Sturmian bounds for H₈⁷⁺ as a twisted square prism

Nuclei 1–4 (charge 1) are at height z = 1.6, 2.8 from the z axis, at azimuths 45/4°, 405/4°, 765/4° and 1125/4°; nuclei 5–8 (charge 1) are at height z = −1.6, 2.8 from the z axis, at azimuths −45/4°, 315/4°, 675/4° and 1035/4°. They are held fixed. An electron in ℝ³, at distances r₁, …, r₈ from them, has H = −½Δ − 1/r₁ − … − 1/r₈ in atomic units. We enclose its ground energy E.

Bounds are rounded outwards (lower ones down, upper ones up). Gaps come from the printed bounds.

The point group D₄ makes all 8 sites equivalent. The table gives the distances Rᵢⱼ, the potential of the other charges Zⱼ, and ⟨H⟩ (rounded up) in each nucleus's own 1s orbital. Distances, overlaps and matrices are shown rounded, but used unrounded.
site | to 1 | to 2 | to 3 | to 4 | to 5 | to 6 | to 7 | to 8 | Σ Zⱼ/Rᵢⱼ | 1s energy
1 | 0 | 3.96 | 5.6 | 3.96 | 3.38 | 4.46 | 6.36 | 5.65 | 1.54 | −2.03
Site 1 gives E ≤ −2.03, and merging all 8 units of charge gives E ≥ −32.

In the inner product of −½Δ + k²/2, k/rᵢ = Σₙ Pᵢₙ/n, where Pᵢₙ projects on the n² Sturmians of shell n about site i (hydrogen orbitals, all with exponent k). So H ≥ −k²/2 exactly when K = Σ ZᵢPᵢₙ/n is at most k (Birman–Schwinger). Past shell N, replacing 1/n by 1/(N+1) raises K and gives a lower bound on E, while replacing it by 0 gives an upper bound. As Σₙ Pᵢₙ = 1, either leaves a finite matrix.

For N = 1, K ≤ 4 + ½Σ ZᵢPᵢ₁, and that sum's nonzero eigenvalues are those of Mᵢⱼ = S(Rᵢⱼ)Zⱼ, with the overlap S(R) = (1+kR)e^(−kR). For a positive v, the top one lies between the least and greatest (Mv)ᵢ/vᵢ (Collatz–Wielandt). At k = 4.6, S(3.38) = 2.9×10⁻⁶ and the rest are under 0.0005. Each row sums to 1 + 2.9×10⁻⁶ + …, which unrounded is at most 1.001. So K ≤ 4 + 1.001/2 ≤ 4.6, and E ≥ −10.58.
For the upper bound, K ≥ Σ ZᵢPᵢ₁. At k = 1.2, S(3.38) = 0.087, S(3.96) = 0.050, S(4.46) = 0.030, S(5.6) = 0.0093, S(5.65) = 0.0088 and S(6.36) = 0.0042. Each row sums to 1 + 0.087 + 2×0.050 + 0.030 + 0.0093 + 0.0088 + 0.0042, which unrounded is at least 1.239. So K reaches 1.239 ≥ 1.2, and E ≤ −0.72.

More shells, with k tuned, give these bounds in interval arithmetic. Only functions invariant under D₄ are needed, as the ground state is positive.
N | functions | tail 8/(N+1) | lower | upper | gap/(−E) | time
1 | 1 | 4 | −10.2 | −0.7 | 412% | 10 ms
2 | 5 | 8/3 | −5.56 | −1.01 | 198% | 10 ms
3 | 14 | 2 | −3.79 | −1.39 | 104% | 20 ms
4 | 30 | 8/5 | −2.92 | −1.76 | 50% | 10 ms
6 | 91 | 8/7 | −2.39 | −2.20 | 8.2% | 30 ms
8 | 204 | 8/9 | −2.326 | −2.280 | 2.0% | 80 ms
12 | 650 | 8/13 | −2.311 | −2.299 | 0.52% | 0.7 s
16 | 1496 | 8/17 | −2.3080 | −2.3031 | 0.21% | 4.3 s
17 | 1785 | 4/9 | −2.3077 | −2.3035 | 0.18% | 5.9 s
From N = 8 to 17 the gap falls like N^−3.2. The upper bound passes site 1's −2.03 by N = 6. An uncertified Ritz calculation in 380 Gaussians gives −2.3060.

A cut only misprices the weight beyond it. Here, uncertified, are the N = 17 trial state's weights ⟨Pᵢₙ⟩ in percent, the Gaussians' ⟨1/rᵢ⟩ = −∂E/∂Zᵢ, and the same derivative of the N = 2 lower bound.
site | n=1 | 2 | 3 | 4 | 5 | 6 | 7 | n>7 | ⟨1/rᵢ⟩ | at N=2
1 | 4.6 | 7.3 | 13.0 | 20.6 | 22.9 | 16.3 | 7.5 | 7.8 | 0.321 | 1.39
So ⟨−½Δ⟩ ≈ −2.306 + 8×0.321 ≈ 0.26.

Multiplying every length by t, at N = 12, with the nuclear repulsion U ≥ 6.151/t:
t | E | gap/(−E) | E + U at least
0.25 | [−7.4421, −7.4388] | 0.044% | 17.1
0.5 | [−4.2271, −4.2227] | 0.10% | 8.07
0.75 | [−2.9757, −2.9689] | 0.23% | 5.22
1 | [−2.311, −2.299] | 0.52% | 3.84
1.25 | [−1.904, −1.882] | 1.2% | 3.01
1.5 | [−1.639, −1.599] | 2.5% | 2.46
2 | [−1.36, −1.23] | 11% | 1.71